Raising a lower bound a few operators at a time: 6 electrons in 8 orbitals of diazirine

Diazirine (CH₂N₂, SMILES C1N=N1, with its heavy atoms numbered from the left). Bond lengths in Å: C–N2 1.44; C–H5 1.08. We keep 6 electrons in 8 localized RHF/cc-pVDZ orbitals, and freeze the other 16. Filled in the mean field: 1 = σ(C–N2), 2 = σ(C–H5), 3 = sp(N2). Empty: 4 = σ*(C–N2), 5 = σ*(C–H5), 6 = outer sp(N2), 7 = outer σ(C–H5), 8 = outer σ(C–N2). Outer orbitals lie beyond the valence shells.

Let a_p and b_p remove an up and a down electron from orbital p, and E_pq = a_p†a_q + b_p†b_q. Then H = Σ h_pq E_pq + ½ Σ (pq|rs) (E_pq E_rs − δ_qr E_ps) is defined by these rounded integrals, with h_pq = h_qp and (pq|rs) = (qp|rs) = (rs|pq). Any others are set to zero. That can drop small repulsion integrals, apart from their mean field, which we add to h. With that and the rounding, this H is only a model of the active space. Energies are in millihartree.
h11 = −3218, h22 = −2700, h33 = −2937, h44 = −2386, h55 = −1801, h66 = −1463, h77 = −1283, h88 = −1453, h12 = −101, h13 = −178, h14 = 154, h15 = −41, h17 = −111, h18 = 280, h23 = 2, h24 = −121, h25 = −238, h26 = 17, h27 = 204, h28 = 44, h34 = 120, h36 = 382, h38 = −108, h45 = −21, h46 = 12, h47 = −107, h48 = −78, h56 = 13, h57 = −6, h58 = 44, h67 = −20, h68 = −122, h78 = −18
(11|11) = 698, (11|22) = 394, (11|33) = 504, (11|44) = 634, (11|55) = 396, (11|66) = 440, (11|77) = 378, (11|88) = 468, (22|22) = 713, (22|33) = 243, (22|44) = 424, (22|55) = 643, (22|66) = 236, (22|77) = 511, (22|88) = 369, (33|33) = 778, (33|44) = 500, (33|55) = 246, (33|66) = 635, (33|77) = 268, (33|88) = 417, (44|44) = 629, (44|55) = 426, (44|66) = 434, (44|77) = 386, (44|88) = 449, (55|55) = 634, (55|66) = 238, (55|77) = 472, (55|88) = 358, (66|66) = 561, (66|77) = 252, (66|88) = 380, (77|77) = 424, (77|88) = 331, (88|88) = 394
(12|12) = 15, (13|13) = 35, (14|14) = 166, (17|17) = 27, (18|18) = 64, (24|24) = 25, (25|25) = 152, (27|27) = 86, (28|28) = 24, (34|34) = 47, (36|36) = 136, (38|38) = 19, (45|45) = 23, (46|46) = 19, (47|47) = 22, (48|48) = 38, (57|57) = 31, (68|68) = 34
(11|12) = 20, (11|13) = 39, (11|14) = −45, (11|17) = 63, (11|18) = −130, (11|24) = 36, (11|25) = 87, (11|27) = −26, (11|34) = −53, (11|36) = −95, (11|38) = 29, (11|47) = 60, (11|48) = 20, (11|57) = 23, (11|68) = 40, (11|78) = −25, (22|14) = 98, (22|15) = 20, (22|17) = 24, (22|18) = −29, (22|26) = −17, (22|27) = −153, (22|28) = −44, (22|34) = −33, (22|38) = 17, (22|46) = −23, (22|67) = 24, (22|68) = 39, (22|78) = 20, (33|14) = −162, (33|18) = −46, (33|24) = 25, (33|25) = 32, (33|34) = 29, (33|36) = −192, (33|38) = 17, (33|47) = 55, (33|48) = 20, (33|57) = 22, (33|67) = −24, (33|68) = −33, (44|13) = 19, (44|14) = −23, (44|16) = −16, (44|17) = 43, (44|18) = −119, (44|24) = 25, (44|25) = 100, (44|27) = −36, (44|34) = −38, (44|36) = −105, (44|38) = 25, (44|46) = −23, (44|47) = 54, (44|57) = 16, (44|68) = 25, (44|78) = −22, (55|14) = 97, (55|15) = 15, (55|17) = 24, (55|18) = −39, (55|27) = −115, (55|28) = −38, (55|34) = −32, (55|38) = 17, (55|46) = −24, (55|67) = 18, (55|68) = 37, (66|14) = −120, (66|18) = −33, (66|24) = 21, (66|25) = 28, (66|34) = 19, (66|36) = −131, (66|47) = 44, (66|48) = 16, (66|57) = 19, (66|67) = −20, (66|68) = −24, (77|14) = 54, (77|17) = 15, (77|18) = −32, (77|27) = −77, (77|28) = −26, (77|34) = −24, (77|36) = −22, (77|38) = 15, (77|46) = −18, (77|68) = 28, (88|14) = −25, (88|17) = 30, (88|18) = −47, (88|24) = 20, (88|25) = 33, (88|27) = −33, (88|36) = −48, (88|47) = 34, (88|68) = 15
(12|24) = 17, (13|14) = −22, (13|34) = −35, (13|46) = 16, (13|68) = 19, (14|17) = 20, (14|25) = 38, (14|27) = −21, (14|36) = 69, (14|46) = −16, (14|48) = −53, (14|68) = 19, (15|45) = 16, (17|18) = −17, (18|25) = −29, (18|34) = 18, (18|36) = 33, (18|47) = −17, (24|45) = 20, (25|48) = −20, (25|57) = −17, (25|58) = −17, (27|28) = 16, (34|68) = −27, (36|38) = −17, (36|47) = −18, (36|48) = −28

E₀ is the lowest energy of this finite-basis H for 6 electrons with total spin 0. ⟨H⟩ is linear in the moments γ_pq = ⟨E_pq⟩ and Γ(pq|rs) = ⟨E_pq E_rs⟩ − δ_qr γ_ps, the spin-free one- and two-electron reduced density matrices (RDMs). As H is real, we can take the state to be real, with γ_pq = γ_qp and Γ(pq|rs) = Γ(rs|pq) = Γ(qp|sr). Minimizing ⟨H⟩ over all values of the moments that meet a chosen set of necessary conditions is a semidefinite program, and gives a lower bound (the variational 2-RDM method, or bootstrap).

Our operators are the excitations E_pq, the triplet excitations M_pq = √6 b_p†a_q, the singlet pairs S_pq = b_q a_p + b_p a_q, the triplet pairs T_pq = √6 a_q a_p, the hole pairs S† and T†, and c_p = √2 a_p and c†. The square roots only clear fractions. Averaging a state over all directions of its spin leaves γ and Γ unchanged, so we always do so, for trial states too. Then γ and Γ determine the averages of our operators' products. Normal ordering gives
⟨E_pq†E_rs⟩ = δ_pr γ_qs + Γ(qp|rs)
⟨M_pq†M_rs⟩ = 3δ_pr γ_qs − Γ(qp|rs) − 2Γ(qs|rp)
⟨S_pq†S_rs⟩ = Γ(pr|qs) + Γ(ps|qr)
⟨T_pq†T_rs⟩ = Γ(pr|qs) − Γ(ps|qr)

The N-representability conditions that we impose are:
- Sum rules, two for the number of electrons and one for the total spin: Σ γ_pp = 6, Σ_r Γ(pq|rr) = 5γ_pq and Σ_r Γ(pr|rq) = −γ_pq.
- Box bounds: 0 ≤ γ_pp ≤ 2, 0 ≤ Γ(pp|qq) ≤ 4, and any other γ is within ±1 and Γ within ±2.
- ⟨A†A⟩ ≥ 0 for each single operator A above.
- The square O†O has ⟨O†O⟩ ≥ 0 for every real combination O of the operators in a chosen basis, so that their moment matrix ⟨A†B⟩ is positive semidefinite. It has a block for each type of operator, and the constant 1 counts as type E. Complete blocks give the P (S, T), Q (S†, T†) and G (E, M) conditions.

This H is small enough to diagonalize, so we do that first. To make a trial state, we take the main kets of the exact lowest state, and optimize and round their amplitudes. This trial state, which we don't normalize, gives an upper bound. In its kets, pq creates the singlet pair a_p†b_q† + a_q†b_p†, and pp creates a_p†b_p†.
ψ = 500|11 22 33⟩ − 47|22 33 44⟩ − 41|11 33 55⟩ − 25|11 22 66⟩ − 16|11 33 77⟩ − 13|14 22 36⟩ − 11|11 22 44⟩ − 10|22 33 88⟩ − 8|14 25 33⟩ − 6|18 22 36⟩ − 5|11 33 44⟩ + 5|18 25 33⟩ + 4|11 22 68⟩ − 4|11 33 88⟩ − 4|13 22 44⟩ + 4|14 27 33⟩ − 4|18 22 34⟩ − 4|22 33 77⟩ + 4|33 44 55⟩ − 3|11 22 88⟩ − 3|11 33 78⟩ − 3|12 33 44⟩ − 3|22 33 47⟩ + 3|22 33 78⟩ + 3|22 44 66⟩ + 2|11 33 57⟩ + 2|11 55 66⟩ − 2|12 33 55⟩ + 2|33 44 77⟩ + |14 36 55⟩
Its energy is U ≈ −11112.292, and its correlation energy, counted from its first ket, is 55. The orbitals hold 1.98, 1.98, 1.99, 0.02, 0.01, 0.01, 0.00 and 0.00 electrons, each rounded separately. By the gap we mean U minus the lower bound, and by a gain or loss a rise or fall of the lower bound. We also solve with complete blocks beforehand, and use that bound and E₀ to judge our progress and decide when to stop.

We start from 36 operators, and add 35 by a quick search that, after each solve, takes the candidate with the highest estimated gain per operator. That gives this basis:
Complete blocks: S†
Block E: E11, E14, E17, E18, E21, E22, E24, E25, E27, E31, E33, E34, E36, E41, E44, E45, E46, E47, E55, E66, E67, E74, E77, E81, E82, E84, E86, E87
Block S: S44, S66, S88
Block T: T28, T45, T58, T78
The bound is then −11642.

At each step we look for single operators or small groups that would rule out the current minimizer, and shortlist them, mainly by cheap estimates that use ψ. We try each candidate by solving again, and keep the one that raises the bound most per operator. Those that we show or work through are picked afterwards: the winner, and a sample that favours large gains and violations. Choices are made before rounding, and ties or very near ties are broken arbitrarily. Gains, losses and computed bounds follow from the rounded gaps, so a very small gain or loss shows as zero. Moments, matrix entries, weights and other diagnostics are each rounded from unrounded values, so they can disagree in the last digits, or show as zero when small. Numbers are computed in floating point unless they are called proved. Proved bounds are rounded outwards, and the windows between them come from the printed numbers, as do percentages. By the minimizer we mean the optimal moments, taken near their analytic centre if they aren't unique.

In tables, O combines the new operators, and perhaps some already in the basis, so that its square has a negative average at the minimizer.

Steps 1 to 13, showing only what we keep:
step | gap | add | O | ⟨O†O⟩ | in ψ | gain
1 | 530 | E38 | E38 − E77 | −3.5 | 0.01 | 56
2 | 474 | E54 | E45 + E54 | −1.8 | 0.04 | 56
3 | 418 | E48 | E36 − E48 | −3.9 | 0.01 | 93
4 | 325 | E75 | E75 + 0.9 E44 | −2.7 | 0.05 | 45
5 | 279.5 | E64 | E86 + 0.9 E64 | −1.5 | 0.03 | 40.0
6 | 239.5 | E63 | E36 + 0.2 E41 + 0.2 E63 | −0.089 | 0.091 | 37.8
7 | 201.7 | E57 | E57 + E75 | −2.2 | 0.03 | 27.9
8 | 173.8 | 1 | E57 + 0.7 E11 + 0.7 E75 − 1.2 | −0.24 | 0.072 | 29.4
9 | 144.4 | E52 | E25 + 0.8 E14 + 0.3 E41 + 0.3 E52 | −0.13 | 0.15 | 21.1
10 | 123.3 | E68 | E34 − E68 | −0.60 | 0.005 | 19.0
11 | 104.3 | E28 | E28 − 0.9 E25 | −0.81 | 0.014 | 17.0
12 | 87.3 | T25 | T25 + T28 | −0.80 | 0.007 | 14.2
13 | 73.1 | E16 | E16 − 0.9 E44 | −0.72 | 0.036 | 13.1

The dual solution is a certificate: it writes ⟨H⟩ as the bound plus nonnegative terms, such as weighted squares. A term's slack is its value in ψ, so the slacks add up to the gap and show where the bound, or ψ, falls short. In a tight certificate, an operator's square can therefore have a large weight only if the operator nearly annihilates ψ. A certificate's split into squares isn't unique, so squares that we quote in different places can come from different splits. If a square averages to −v at the minimizer, forcing it up to zero should raise the bound by about kv²/2, where k is its stiffness. A new operator often gains more than that, since it allows other squares too. One extra solve gives the stiffness of every square: 1/k = gᵀ(∇²Φ)⁻¹g, where g is the gradient of that average with respect to the independent moments, and Φ = −μ Σ log det is the interior-point solver's barrier, summed over the blocks and scalar inequalities, at the central path's point with μ = gap/200.

Step 14. The gap is 60.0. We try 32 candidates, and show 9.
Slack in each block or other part of the certificate, leaving out any that rounds to zero: single operators 2, E 27, S 1, S† 30.
Terms with most slack, taking at most one from each block: the square of S22† − 0.43 S28† + 0.41 S14† + 0.33 S11† + … with weight 82 has 10; the square of E14 + 0.76 E36 − 0.67 E27 + 0.48 E55 + … with weight 138 has 7.
(a) The minimizer has Γ(78|78) = 1.72 (0.00 in ψ; coefficient 0 in ⟨H⟩), γ77 = 0.02, γ88 = 0.01, Γ(77|88) = 0.01 and Γ(78|87) = −0.01. For O = M78 + M87,
⟨O†O⟩ = [3γ88 − 2Γ(77|88) − Γ(78|87)] + [3γ77 − 2Γ(77|88) − Γ(78|87)] − 6Γ(78|78) = 0.02 + 0.05 − 10.32 = −10.25, against less than 0.1 in ψ.
Adding M78 and M87 would give the enlarged matrix the lowest eigenvalue −5.1, whose eigenvector's square has stiffness 0.52, which suggests a gain of 6.8. They gain 2.3.
(b) The minimizer has Γ(15|55) = −0.23 (0.00 in ψ; coefficient 30 in ⟨H⟩, counting every term with this moment), γ55 = 0.03, Γ(15|51) = −0.03 and Γ(55|55) = 0.03. For O = E15 + 0.9 E55,
⟨O†O⟩ = [γ55 + Γ(15|51)] + 0.81[γ55 + Γ(55|55)] + 1.8Γ(15|55) = 0.00 + 0.05 − 0.41 = −0.36, against 0.024 in ψ.
Adding E15 would give eigenvalue −0.32 and stiffness 2.1, so we expect 0.1. It gains 8.3.
(c) The minimizer has Γ(77|77) = 0.02 and Γ(88|88) = 0.00. For O = S77 − S88,
⟨O†O⟩ = 2Γ(77|77) + 2Γ(88|88) − 4Γ(78|78) = 0.04 + 0.00 − 6.88 = −6.84, against less than 0.01 in ψ.
Adding S77 would give eigenvalue −3.6 and stiffness 0.83, so we expect 5.4. It gains 2.4.
Gains from other candidates: E43 → 3.7; E72 → 6.2; E78 → 4.9; S45 → 0.1; T27 → 4.3; c5, c7 and c8 → 2.5.
We keep E15, which moves an electron from σ*(C–H5) to σ(C–N2). Since E15 takes an electron from the nearly empty σ*(C–H5), it nearly annihilates ψ, and its square averages to only 0.0009 there. The new certificate has E15 in the square of E15 + 0.41 E45 + 0.36 E22 − 0.61 + …, with weight 48, and its cross terms with E15 supply 34 of the coefficient 40 of Γ(15|22) in ⟨H⟩.

Step 15. The gap is 51.7. We try 32 candidates, and show 8.
(a) The minimizer has Γ(25|85) = 0.22 (0.00 in ψ; coefficient −34 in ⟨H⟩), γ55 = 0.04, γ88 = 0.01, Γ(22|55) = 0.01, Γ(25|52) = 0.00, Γ(55|88) = 0.01 and Γ(58|85) = −0.01. For O = M58 + 0.9 M25,
⟨O†O⟩ = [3γ88 − 2Γ(55|88) − Γ(58|85)] + 0.81[3γ55 − 2Γ(22|55) − Γ(25|52)] − 5.4Γ(25|85) = 0.02 + 0.08 − 1.19 = −1.09, against 0.04 in ψ.
Adding M25 and M58 would give eigenvalue −0.61 and stiffness 37, so we expect 6.9. They gain 4.6.
(b) The minimizer has Γ(44|58) = 1.83 (0.00 in ψ; coefficient 0 in ⟨H⟩), γ44 = 0.05 and Γ(44|44) = 0.01. For O = E44 − E58,
⟨O†O⟩ = [γ44 + Γ(44|44)] + [γ88 + Γ(58|85)] − 2Γ(44|58) = 0.06 + 0.00 − 3.66 = −3.60, against 0.04 in ψ.
Adding E58 would give eigenvalue −2.2 and stiffness 0.34, so we expect 0.8. It gains 8.5.
(c) The minimizer has Γ(78|78) = 1.61 (0.00 in ψ; coefficient 0 in ⟨H⟩), Γ(77|77) = 0.02 and Γ(88|88) = 0.00. For O = S77 − S88,
⟨O†O⟩ = 2Γ(77|77) + 2Γ(88|88) − 4Γ(78|78) = 0.04 + 0.00 − 6.44 = −6.40, against less than 0.01 in ψ.
Adding S77 would give eigenvalue −3.5 and stiffness 0.56, so we expect 3.4. It gains 2.3.
Gains from other candidates: E78 → 4.7; M55 and M57 → 2.6; S55 → 0.1; T27 → 4.4; T56 → 0.1.
We keep E58, which moves an electron from outer σ(C–N2) to σ*(C–H5). Since E58 takes an electron from the nearly empty outer σ(C–N2), it nearly annihilates ψ, and its square averages to only 0.0022 there. The new certificate has E58 in the square of E58 − 0.26 E25 − 0.23 E22 + 0.48 + …, with weight 64, and its cross terms with E58 supply −33 of the coefficient −34 of Γ(25|85) in ⟨H⟩.

Step 16. The gap is 43.2. We try 32 candidates, and show 13.
Slack by part: single operators 2.7, E 23.7, S 0.4, S† 16.2, T 0.2.
Terms with most slack: the square of S22† + 0.37 S11† + 0.13 S77† + 0.12 S33† + … with weight 148 has 7; the square of E14 − 0.83 E18 − 0.79 E27 + 0.74 E25 + … with weight 89 has 5.
(a) The minimizer has Γ(78|78) = 1.86 (0.00 in ψ; coefficient 0 in ⟨H⟩), γ77 = 0.02, γ88 = 0.01, Γ(77|88) = 0.01 and Γ(78|87) = −0.01. For O = M78 + M87,
⟨O†O⟩ = [3γ88 − 2Γ(77|88) − Γ(78|87)] + [3γ77 − 2Γ(77|88) − Γ(78|87)] − 6Γ(78|78) = 0.02 + 0.05 − 11.16 = −11.09, against less than 0.1 in ψ.
Adding M78 and M87 would give eigenvalue −5.6 and stiffness 0.31, so we expect 4.9. They gain 1.5.
(b) The minimizer has Γ(27|27) = −0.203 (−0.06 in ψ; coefficient 86 in ⟨H⟩), Γ(14|27) = 0.158 (0.03 in ψ; coefficient −42 in ⟨H⟩), γ11 = 1.96, γ22 = 1.95, γ77 = 0.015, Γ(14|41) = 0.00, Γ(14|72) = −0.02 and Γ(27|72) = 0.002. For O = E27 − 0.1 E41 + 0.1 E72,
⟨O†O⟩ = [γ77 + Γ(27|72)] + 0.01[γ11 + Γ(14|41)] + 0.01[γ22 + Γ(27|72)] − 0.2Γ(14|27) + 0.2Γ(27|27) − 0.02Γ(14|72) = 0.0170 + 0.0196 + 0.0195 − 0.0316 − 0.0406 + 0.0004 = −0.0157, against 0.023 in ψ.
Adding E72 would give eigenvalue −0.032 and stiffness 1300, so we expect 0.7. It gains 5.1.
Gains from other candidates: E42 → 0.7; E78 → 2.6; M45 and M47 → 2.1; M55 and M57 → 2.2; S11 → 1.4; S22 → 0.7; S55 → 0.1; S77 → 1.6; T27 → 2.8; T68 → 0.1; c5, c6 and c7 → 1.8.
We keep E72, which moves an electron from σ(C–H5) to outer σ(C–H5).

Step 17. The gap is 38.1. We try 32 candidates, and show 9.
The off-diagonal moments that lower the minimizer's energy most, relative to ψ, are Γ(25|25) = −0.23 (−0.16 in ψ; coefficient 152 in ⟨H⟩), Γ(14|33) = 0.028 (0.000 in ψ; coefficient −324 in ⟨H⟩), Γ(36|36) = −0.16 (−0.10 in ψ; coefficient 136 in ⟨H⟩) and Γ(14|14) = −0.23 (−0.19 in ψ; coefficient 166 in ⟨H⟩).
The minimizer has Γ(68|88) = −0.0045 (0.000 in ψ; coefficient 30 in ⟨H⟩), Γ(66|88) = 0.004, Γ(68|86) = −0.004 and Γ(88|88) = 0.000. For O = S68 + S88,
⟨O†O⟩ = [Γ(66|88) + Γ(68|86)] + 2Γ(88|88) + 4Γ(68|88) = 0.0000 + 0.0000 − 0.0180 = −0.0180, against 0.0021 in ψ.
Adding S68 would give eigenvalue −0.0093 and stiffness 950, so we expect less than 0.1. It gains 0.1.
Other candidates:
add | lowest eigenvector of the enlarged matrix | eigenvalue −v | eigenvector's square in ψ | k | kv²/2 | gain
E43 | 0.7 E18 − 0.5 E16 + 0.4 E34 + 0.1 E43 + … | −0.041 | 0.033 | 270 | 0.2 | 3.8
E65 | 0.7 E65 − 0.4 E44 + 0.4 E48 + 0.3 E84 + … | −2.2 | 0.02 | 0.23 | 0.6 | 2.8
M45, M47 | 0.7 M47 + 0.7 M45 | −0.11 | 0.020 | 270 | 1.6 | 2.1
M78, M87 | 0.7 M78 + 0.7 M87 | −5.7 | <0.01 | 0.34 | 5.5 | 1.6
S67 | 0.7 S66 − 0.7 S67 − 0.05 S88 − 0.04 S44 | −0.050 | 0.0050 | 140 | 0.2 | 0.3
S77 | 0.7 S77 − 0.7 S88 + 0.2 S66 | −3.9 | <0.01 | 0.69 | 5.2 | 1.7
T27 | 0.7 T27 + 0.7 T25 + 0.04 T28 + … | −0.11 | <0.001 | 470 | 2.8 | 3.0
T46 | 0.7 T46 − 0.6 T45 − 0.4 T58 + … | −1.7 | <0.01 | 0.24 | 0.3 | 0.0
We keep E43, which moves an electron from sp(N2) to σ*(C–N2).

Step 18. The gap is 34.3. We try 32 candidates, and show 9.
(a) The minimizer has Γ(48|65) = −1.40 (0.00 in ψ; coefficient 0 in ⟨H⟩), γ44 = 0.04, γ55 = 0.03, Γ(48|84) = −0.01 and Γ(56|65) = −0.01. For O = E65 + E84,
⟨O†O⟩ = [γ55 + Γ(56|65)] + [γ44 + Γ(48|84)] + 2Γ(48|65) = 0.02 + 0.03 − 2.80 = −2.75, against 0.04 in ψ.
Adding E65 would give eigenvalue −2.1 and stiffness 0.20, so we expect 0.4. It gains 2.8.
(b) The minimizer has Γ(78|78) = 1.90 (0.00 in ψ; coefficient 0 in ⟨H⟩), Γ(77|77) = 0.01 and Γ(88|88) = 0.00. For O = S77 − S88,
⟨O†O⟩ = 2Γ(77|77) + 2Γ(88|88) − 4Γ(78|78) = 0.02 + 0.00 − 7.60 = −7.58, against less than 0.01 in ψ.
Adding S77 would give eigenvalue −3.9 and stiffness 0.73, so we expect 5.6. It gains 1.8.
(c) The minimizer has Γ(22|57) = −0.07 (0.00 in ψ; coefficient 0 in ⟨H⟩), Γ(25|72) = 0.04 (0.00 in ψ; coefficient 0 in ⟨H⟩), Γ(22|55) = 0.01, Γ(22|77) = 0.00, Γ(25|52) = 0.01 and Γ(27|72) = 0.00. For O = T25 + T27,
⟨O†O⟩ = [Γ(22|55) − Γ(25|52)] + [Γ(22|77) − Γ(27|72)] + 2[Γ(22|57) − Γ(25|72)] = 0.00 + 0.00 − 0.22 = −0.22, against 0.001 in ψ.
Adding T27 would give eigenvalue −0.11 and stiffness 490, so we expect 3.0. It gains 2.9.
Gains from other candidates: E26 → 0.3; E78 → 2.5; M78 and M87 → 1.6; S22 → 0.6; S58 → 0.0; c5, c6 and c7 → 1.6.
We keep T27, which takes a triplet pair from σ(C–H5) and outer σ(C–H5).

Step 19. The gap is 31.4. We try 32 candidates, and show 8.
Terms with most slack: the square of S22† + 0.66 S11† − 0.12 S24† + 0.12 S55† + … with weight 88 has 3.7; the square of E18 + 0.58 E36 − 0.53 E25 + 0.81 + … with weight 210 has 3.6.
(a) The minimizer has Γ(78|78) = 1.88 (0.00 in ψ; coefficient 0 in ⟨H⟩), γ77 = 0.01, γ88 = 0.01 and Γ(78|87) = 0.00. For O = E78 − E87,
⟨O†O⟩ = [γ88 + Γ(78|87)] + [γ77 + Γ(78|87)] − 2Γ(78|78) = 0.01 + 0.01 − 3.76 = −3.74, against less than 0.01 in ψ.
Adding E78 would give eigenvalue −1.9 and stiffness 3.0, so we expect 5.4. It gains 2.1.
(b) The minimizer has Γ(48|65) = −1.46 (0.00 in ψ; coefficient 0 in ⟨H⟩), Γ(44|66) = 0.01, Γ(45|68) = 0.00, Γ(46|64) = 0.00, Γ(55|88) = 0.01 and Γ(58|85) = 0.00. For O = T46 − T58,
⟨O†O⟩ = [Γ(44|66) − Γ(46|64)] + [Γ(55|88) − Γ(58|85)] − 2[Γ(45|68) − Γ(48|65)] = 0.01 + 0.01 − 2.92 = −2.90, against less than 0.01 in ψ.
Adding T46 would give eigenvalue −1.5 and stiffness 0.18, so we expect 0.2. It gains 0.0. The new minimizer satisfies this square mainly by moving Γ(48|65) from −1.46 to 0.00.
Gains from other candidates: E65 → 0.5; E76 → 0.7; E85 → 1.0; M78 and M87 → 1.6; S77 → 1.7; T67 → 0.0.
We keep E78, which moves an electron from outer σ(C–N2) to outer σ(C–H5).

Step 20. The gap is 29.33. We try 32 candidates, and show 6.
Slack by part: single operators 2.3, E 16.4, S 0.3, S† 10.0, T 0.3.
add | eigenvector | −v | in ψ | k | kv²/2 | gain
E85 | 0.7 E85 − 0.5 E58 + 0.5 E67 + … | −1.9 | 0.01 | 0.31 | 0.56 | 2.56
M58, M85 | 0.7 M58 + 0.7 M85 | −4.2 | 0.02 | 0.36 | 3.2 | 1.66
S55 | 0.7 S55 − 0.7 S88 − 0.2 S66 + … | −2.9 | 0.01 | 0.51 | 2.1 | 1.70
S77 | 0.7 S66 + 0.7 S77 + … | −3.8 | 0.01 | 0.063 | 0.45 | 0.16
T46 | 0.7 T46 − 0.7 T58 − 0.2 T45 − 0.07 T27 + … | −1.3 | <0.01 | 0.17 | 0.14 | 0.02
T56 | 0.7 T56 − 0.7 T78 + 0.06 T28 + 0.03 T25 + … | −1.3 | <0.01 | 0.15 | 0.13 | 0.01
We keep E85, which moves an electron from σ*(C–H5) to outer σ(C–N2).

Step 21. The gap is 26.77. We try 31 candidates, and show 10.
Off the diagonal, the energy is lowered most by Γ(25|25) = −0.21 (−0.16 in ψ; coefficient 152 in ⟨H⟩), Γ(14|33) = 0.023 (0.000 in ψ; coefficient −324 in ⟨H⟩), Γ(36|36) = −0.15 (−0.10 in ψ; coefficient 136 in ⟨H⟩) and Γ(22|27) = 0.021 (0.000 in ψ; coefficient −306 in ⟨H⟩).
add | eigenvector | −v | in ψ | k | kv²/2 | gain
E12 | 0.7 E12 − 0.4 E14 + 0.2 E22 − 0.2 E21 + … | −0.025 | 0.010 | 2.5 | <0.01 | 1.95
M25, M56 | 0.7 M56 − 0.7 M25 | −0.40 | 0.032 | 14 | 1.1 | 0.42
M67, M76 | 0.7 M67 − 0.7 M76 | −5.6 | 0.02 | 0.027 | 0.42 | 0.15
S33 | 0.9 S66 + 0.3 S88 + 0.2 S44 + 0.09 S33 | −0.028 | 0.0075 | 1400 | 0.55 | 0.89
S77 | 0.7 S66 + 0.7 S77 | −3.8 | 0.01 | 0.061 | 0.44 | 0.16
T17 | 0.8 T27 − 0.6 T17 + 0.2 T25 − 0.2 T28 + … | −0.0045 | 0.0027 | 3400 | 0.03 | 0.19
T46 | 0.7 T46 − 0.7 T58 − 0.2 T45 − 0.1 T27 + … | −1.1 | <0.01 | 0.15 | 0.09 | 0.02
T47 | 0.6 T27 − 0.5 T47 + 0.5 T25 − 0.3 T78 + … | −0.0062 | 0.00055 | 3800 | 0.07 | 0.25
T67 | 0.7 T67 − 0.6 T45 + 0.3 T58 − 0.04 T28 + … | −1.4 | <0.01 | 0.14 | 0.14 | 0.00
T68 | 0.7 T68 + 0.7 T45 + 0.2 T58 − 0.04 T27 + … | −1.4 | <0.01 | 0.14 | 0.14 | 0.00
We keep E12, which moves an electron from σ(C–H5) to σ(C–N2). The new certificate has E12 in the square of E12 + 0.88 E22 − 0.83 E21 − 0.67 E11 + …, with weight 47.

Step 22. The gap is 24.82. We try 32 candidates, and show 4.
Gains from some candidates: E71 → 1.00; M67 and M76 → 0.12; S33 → 0.87; S68 → 0.06.
A larger group can help where its members can't. So when progress is slow, we may also add many of a block's operators at once, and repeatedly drop those that the certificate needs least. Of the groups along the way that are small enough for one step (never over 14) and keep over 15% of the gain that the pruning starts with, we take the one that gains most per operator. Blocks that are hardly violated or lack fewer than four operators are left out. A dash means that the operators added gain too little to be worth pruning, or that pruning left no such group.
block | lowest eigenvalue if complete | missing operators | gain from all | group left by pruning | its gain | per operator
E | −2.5 | 18 | 5.12 | E13, E71 | 1.78 | 0.89
M | −5.9 | 64 | 14.16 | M11, M13, M22, M31, M33, M44, M66, M88 | 7.17 | 0.90
S | −3.9 | 33 | 10.80 | S11, S33 | 1.70 | 0.85
T | −1.8 | 22 | 3.21 | T14, T17, T18 | 0.68 | 0.23
T† | −0.065 | 28 | 1.31 | – | – | –
We keep E71, which moves an electron from σ(C–N2) to outer σ(C–H5).

Step 23. The gap is 23.82. We try 32 candidates, and show 10.
(a) The minimizer has Γ(25|65) = −0.12 (0.00 in ψ; coefficient 0 in ⟨H⟩), γ55 = 0.02, γ66 = 0.01, Γ(22|55) = 0.01, Γ(25|52) = 0.01, Γ(55|66) = 0.01 and Γ(56|65) = 0.01. For O = M25 − M56,
⟨O†O⟩ = [3γ55 − 2Γ(22|55) − Γ(25|52)] + [3γ66 − 2Γ(55|66) − Γ(56|65)] + 6Γ(25|65) = 0.03 + 0.00 − 0.72 = −0.69, against 0.065 in ψ.
Adding M25 and M56 would give eigenvalue −0.34 and stiffness 12, so we expect 0.69. They gain 0.31.
(b) The minimizer has Γ(36|36) = −0.152 (−0.10 in ψ; coefficient 136 in ⟨H⟩), Γ(66|66) = 0 (0.005 in ψ) and Γ(33|33) = 1.98. For O = S66 + 0.1 S33,
⟨O†O⟩ = 2Γ(66|66) + 0.02Γ(33|33) + 0.4Γ(36|36) = 0.000 + 0.040 − 0.061 = −0.021, against 0.010 in ψ.
Adding S33 would give eigenvalue −0.028 and stiffness 1500, so we expect 0.59. It gains 0.93.
(c) The minimizer has Γ(67|67) = −1.69 (0.00 in ψ; coefficient 0 in ⟨H⟩) and Γ(77|77) = 0. For O = S66 + S77,
⟨O†O⟩ = 2Γ(66|66) + 2Γ(77|77) + 4Γ(67|67) = 0.00 + 0.00 − 6.76 = −6.76, against 0.01 in ψ.
Adding S77 would give eigenvalue −3.4 and stiffness 0.041, so we expect 0.24. It gains 0.07. The new minimizer satisfies this square mainly by moving Γ(67|67) from −1.69 to 0.
Gains from other candidates: E56 → 0.41; E76 → 0.24; M11 and M22 → 0.95; M48, M56 and M65 → 0.03; M67 and M76 → 0.06; T12 → 0.04; T46 → 0.01.
We keep S33, which takes a singlet pair from sp(N2). To see why S66 and S33 go together, note that S66|11 22 66⟩ = S33|11 22 33⟩. These kets have amplitudes −25 and 500 in ψ, so they cancel in S66 + 0.05 S33. Its square averages to 0.00004 in ψ, against 0.010 for S66 alone. The new certificate has S33 in the square of S66 + 0.21 S88 + 0.13 S44 + 0.08 S33, with weight 43, and its cross terms with S33 supply 2.9 of the coefficient 19 of Γ(38|38) in ⟨H⟩.

Step 24. The gap is 22.89. We try 32 candidates, and show 8.
Terms with most slack: the square of E18 − 0.63 E25 − 0.52 E14 + 0.96 + … with weight 183 has 2.4; the square of S22† + 0.76 S33† + 0.68 S11† + 0.13 S44† + … with weight 101 has 2.0.
(a) The minimizer has Γ(11|22) = 3.896 (3.919 in ψ), γ22 = 1.970 (1.982 in ψ), γ11 = 1.965 (1.976 in ψ), Γ(11|11) = 1.965, Γ(12|21) = −1.958 and Γ(22|22) = 1.970. For O = M11 − M22,
⟨O†O⟩ = [3γ11 − 3Γ(11|11)] + [3γ22 − 3Γ(22|22)] + 2[Γ(11|22) + 2Γ(12|21)] = 0.000 + 0.000 − 0.040 = −0.040, against 0.022 in ψ.
Adding M11 and M22 would give eigenvalue −0.021 and stiffness 1700, so we expect 0.37. They gain 0.92.
(b) The minimizer has Γ(14|14) = −0.23 (−0.19 in ψ; coefficient 166 in ⟨H⟩), Γ(18|18) = −0.08 (−0.04 in ψ; coefficient 64 in ⟨H⟩), Γ(48|48) = 0.000 (0.004 in ψ; coefficient 38 in ⟨H⟩), Γ(44|44) = 0.019 and Γ(88|88) = 0.001. For O = S44 + 0.8 S88 + 0.1 S11,
⟨O†O⟩ = 2Γ(44|44) + 1.28Γ(88|88) + 0.02Γ(11|11) + 3.2Γ(48|48) + 0.4Γ(14|14) + 0.32Γ(18|18) = 0.038 + 0.001 + 0.039 + 0.000 − 0.092 − 0.026 = −0.040, against 0.0051 in ψ.
Adding S11 would give eigenvalue −0.043 and stiffness 630, so we expect 0.58. It gains 1.00.
(c) The minimizer has Γ(25|65) = −0.12 (0.00 in ψ; coefficient 0 in ⟨H⟩), γ55 = 0.02, γ66 = 0.01, Γ(22|55) = 0.01, Γ(25|52) = 0.01, Γ(55|66) = 0.01 and Γ(56|65) = 0.00. For O = M25 − M56,
⟨O†O⟩ = [3γ55 − 2Γ(22|55) − Γ(25|52)] + [3γ66 − 2Γ(55|66) − Γ(56|65)] + 6Γ(25|65) = 0.03 + 0.01 − 0.72 = −0.68, against 0.065 in ψ.
Adding M25 and M56 would give eigenvalue −0.33 and stiffness 13, so we expect 0.71. They gain 0.29.
Gains from other candidates: E56 → 0.43; M33 and M66 → 1.08; S55 → 0.07; S77 → 0.06; S78 → 0.05.
We keep S11, which takes a singlet pair from σ(C–N2). Note that S44|22 33 44⟩ = S11|11 22 33⟩. These kets have amplitudes −47 and 500 in ψ, so they cancel in S44 + 0.094 S11. Its square averages to 0.0031 in ψ, against 0.038 for S44 alone. The new certificate has S11 in the square of S88 + 0.79 S44 − 0.13 S66 + 0.13 S11 + …, with weight 31, and its cross terms with S11 supply 16 of the coefficient 64 of Γ(18|18) in ⟨H⟩.

Step 25. The gap is 21.89. We try 49 candidates, and show 5.
Gains from some candidates: E56 → 0.42; M22 and M55 → 1.02; T47 → 0.09; T56 → 0.01; T14† and T34† → 0.46.
We again try pruning whole blocks.
block | lowest eigenvalue if complete | missing operators | gain from all | group left by pruning | its gain | per operator
E | −3.5 | 17 | 4.02 | E13, E83 | 1.41 | 0.71
M | −5.7 | 64 | 13.14 | M11, M22, M31, M33, M44, M66, M88 | 6.04 | 0.86
S | −2.5 | 31 | 8.37 | S15, S17, S22, S24, S25, S28, S38, S45, S47, S55, S58, S68, S77, S78 | 3.82 | 0.27
T | −1.9 | 22 | 2.78 | T14, T15, T17, T18, T47, T48 | 1.04 | 0.17
T† | −0.44 | 28 | 1.24 | – | – | –
We keep M11, M22, M31, M33, M44, M66 and M88.

Step 26. The gap is 15.85. We try 30 candidates, and show 6.
Slack by part: box bounds 0.1, single operators 0.2, E 10.1, M 1.0, S 0.2, S† 4.2, T 0.1.
Terms with most slack: the square of S22† + 0.63 S33† + 0.49 S11† + 0.11 S44† + … with weight 113 has 1.6; the square of E14 + 0.6 E22 + 0.58 E55 − 0.72 + … with weight 167 has 1.6; the square of M11 + 0.7 M88 + 0.52 M44 − 0.33 M22 + … with weight 90 has 0.6.
Off the diagonal, the energy is lowered most by Γ(14|33) = 0.019 (0.000 in ψ; coefficient −324 in ⟨H⟩), Γ(25|25) = −0.195 (−0.162 in ψ; coefficient 152 in ⟨H⟩) and Γ(14|14) = −0.209 (−0.185 in ψ; coefficient 166 in ⟨H⟩).
Gains from some candidates: E56 → 0.47; E65 → 0.14; M13 → 0.61; M78 → 0.21; S46 → 0.19; S47 → 0.14.
We again try pruning whole blocks.
block | lowest eigenvalue if complete | missing operators | gain from all | group left by pruning | its gain | per operator
E | −2.4 | 17 | 3.44 | E13, E83 | 1.10 | 0.55
M | −5.6 | 57 | 7.10 | M12, M13, M25, M27, M47, M52, M72 | 2.06 | 0.29
S | −2.9 | 31 | 7.13 | S22, S55, S77 | 2.08 | 0.69
T | −1.6 | 22 | 2.39 | T14, T17 | 0.42 | 0.21
T† | −0.092 | 28 | 0.68 | – | – | –
We keep S22, S55 and S77.

Step 27. The gap is 13.77. We try 30 candidates, and show 9.
add | eigenvector | −v | in ψ | k | kv²/2 | gain
E56 | 0.7 E56 − 0.3 E87 − 0.3 E47 + 0.3 E84 + … | −2.6 | 0.02 | 0.079 | 0.27 | 0.46
E65 | 0.7 E65 − 0.3 E78 − 0.3 E74 + 0.3 E48 + … | −2.6 | 0.02 | 0.079 | 0.27 | 0.13
M13 | 0.6 M33 + 0.4 M22 + 0.4 M13 + 0.3 M66 + … | −0.013 | 0.0091 | 1100 | 0.09 | 0.52
S26 | 0.7 S55 + 0.7 S26 + 0.09 S77 + 0.06 S22 + … | −0.29 | 0.004 | 31 | 1.3 | 0.38
S45 | 0.7 S66 + 0.7 S45 + 0.03 S33 + … | −1.3 | <0.01 | 0.028 | 0.02 | 0.12
S47 | 0.7 S47 + 0.6 S44 + 0.3 S66 + 0.2 S88 + … | −0.014 | 0.0034 | 950 | 0.09 | 0.17
T14 | 0.8 T25 + 0.5 T14 + 0.09 T58 − 0.08 T28 + … | −0.0086 | 0.0013 | 2700 | 0.10 | 0.18
T67 | 0.7 T67 + 0.6 T45 + 0.4 T58 + 0.08 T28 + … | −1.0 | <0.01 | 0.073 | 0.04 | 0.00
T14†, T16†, T34† | 0.7 T34† + 0.7 T14† + 0.3 T16† | −0.0047 | 0.0090 | 3300 | 0.04 | 0.06
We keep M13, which moves an electron from sp(N2) to σ(C–N2) and flips its spin.

With 35 operators added, the bound is −11125.54 and the gap is 13.25. We stop here to keep the program small.

To judge what completing one block would gain, we can add up kv²/2 over the negative eigenvectors that it would have at the last minimizer:
block | lowest eigenvalue | Σ kv²/2 | gain
E | −3.5 | 0.32 | 2.74
M | −5.2 | 0.75 | 5.82
S | −2.5 | 0.63 | 4.77
T | −1.8 | 0.21 | 2.21
T† | −0.53 | 0.01 | 0.40
Completing every block, which gives all of P, Q and G, would leave a gap of 4.39. Adding the T1 and T2 conditions as well, ⟨O†O + OO†⟩ ≥ 0 for every cubic O, would leave 0.688.

To see which of the first 18 choices still matter, we take each out of the final basis in turn:
operators | gain when added | loss if removed now
E38 | 56 | 25.8
E54 | 56 | 11.99
E48 | 93 | 20.5
E75 | 45 | 2.90
E64 | 40.0 | 5.02
E63 | 37.8 | 15.78
E57 | 27.9 | 3.45
1 | 29.4 | 7.61
E52 | 21.1 | 18.0
E68 | 19.0 | 12.11
E28 | 17.0 | 1.04
T25 | 14.2 | 1.00
E16 | 13.1 | 9.05
E15 | 8.3 | 6.44
E58 | 8.5 | 3.29
E72 | 5.1 | 3.59
E43 | 3.8 | 3.88
T27 | 2.9 | 0.87

The sum-of-squares certificate for the conditions that we chose, rounded to rational numbers and verified in exact arithmetic, proves E₀ ≥ −11125.54. These are some of its main squares:
weight | operator | slack
574 | E36 − 0.16 E33 − 0.13 E66 + 0.31 + … | 0.6
422 | E25 + 0.13 E44 + 0.11 E11 + 0.1 E52 + … | 0.5
378 | E14 + 0.27 E55 + 0.25 E22 − 0.24 E33 + … | 0.8
200 | E22 + 0.91 E55 + 0.72 E77 − 1.86 + … | 0.7
133 | S11† + 0.11 S22† + 0.11 S13† + 0.1 S44† + … | 0.5
116 | S22† − 0.12 S27† + 0.11 S14† + 0.09 S55† + … | 0.5
The sum E33 + E66 counts the electrons in sp(N2) and outer sp(N2) together, and that number fluctuates much less than its parts: its variance is 0.0025 in ψ, against 0.016 for E33 alone.

With the trial state, we have proved −11125.54 ≤ E₀ ≤ −11112.29, a window of 13.25, or 24% of ψ's correlation energy. Our earlier diagonalization gave E₀ ≈ −11112.91, so the lower bound is off by 12.63 and the upper by 0.62.